Zero-energy scattering off a soft barrier

(a) In three dimensions H = −∇² + V (ħ²/2m = 1), with V = 6r² − 6r³ for r < 1 and V = 0 beyond. The regular zero-energy solution with ℓ = 0 has the radial part 1 − a/r outside. Enclose a.
(b) The regular zero-energy solution with ℓ = 1 has the radial part r(1 − a/r³) outside. The rest is as in (a).

Bounds are rounded outwards (lower ones down, upper ones up). Gaps and percentages come from the rounded numbers as printed.

(a) Write that part as f. Then f + Kf = 1, where K takes each rⁿ in Vf to (n + 3 − rⁿ⁺²)/((n + 2)(n + 3)). K is positive for the product (f, g) = ∫Vfg r²dr, and a = (1, (1 + K)⁻¹1). The Born terms are mₖ = (1, Kᵏ1).

m₀ = (1, 1) = 6/5 − 1 = 1/5. As K ≥ 0, a ≤ 1/5 = 0.2.

K1 = 3/10 − 3r⁴/10 + r⁵/5, so m₁ = (1, K1) = 9/25 − 3/10 − 1/5 + 3/10 − 6/55 = 14/275. Schwinger's a ≥ 2(1, g) − (g, (1 + K)g) with constant g gives a ≥ m₀²/(m₀ + m₁) = (1/5)²/(69/275) = 11/69 > 0.1594202.

m₂ = (K1, K1) = 27/250 − 9/100 − 3/25 + 9/50 − 18/275 + 27/650 − 9/100 + 8/125 − 3/200 = 1871/143000. The same step on m₀ − a = (1, K(1 + K)⁻¹1) gives a ≤ m₀ − m₁²/(m₁ + m₂) = 1/5 − (14/275)²/(9151/143000) < 0.1594998.

So 0.1594202 ≤ a ≤ 0.1594998, a gap of 0.050% of a itself. Numerically (uncertified) a ≈ 0.15949829. On the same scale the lower bound misses it by 0.049%, and the upper bounds 0.2000000 and 0.1594998 by 25% and 0.00095%. The partial sums of the Born series Σ(−1)ᵏmₖ are 0.200, 0.149 and 0.162.

(b) Write that part as rf. Then f + Kf = 1, where K takes each rⁿ in Vf to ((n + 5)/3 − rⁿ⁺²)/((n + 2)(n + 5)). K is positive for the product (f, g) = (1/3)∫Vfg r⁴dr, and a = (1, (1 + K)⁻¹1).

m₀ = (1, 1) = 2/7 − 1/4 = 1/28. As K ≥ 0, a ≤ 1/28 < 0.0357143.

K1 = 1/10 − 3r⁴/14 + 3r⁵/20, so m₁ = (1, K1) = 1/35 − 1/40 − 3/77 + 17/280 − 3/130 = 9/4004. Schwinger's a ≥ 2(1, g) − (g, (1 + K)g) with constant g gives a ≥ m₀²/(m₀ + m₁) = (1/28)²/(38/1001) = 143/4256 > 0.0335996.

m₂ = (K1, K1) = 1/350 − 1/400 − 3/385 + 17/1400 − 3/650 + 3/490 − 27/1960 + 243/23800 − 1/400 = 89/595595. The same step on m₀ − a = (1, K(1 + K)⁻¹1) gives a ≤ m₀ − m₁²/(m₁ + m₂) = 1/28 − (9/4004)²/(5711/2382380) < 0.0336067.

So 0.0335996 ≤ a ≤ 0.0336067, a gap of 0.021% of a itself. Numerically (uncertified) a ≈ 0.03360657. On the same scale the lower bound misses it by 0.021%, and the upper bounds 0.0357143 and 0.0336067 by 6.3% and under 0.001%. The partial sums of the Born series Σ(−1)ᵏmₖ are 0.0357, 0.0335 and 0.0336.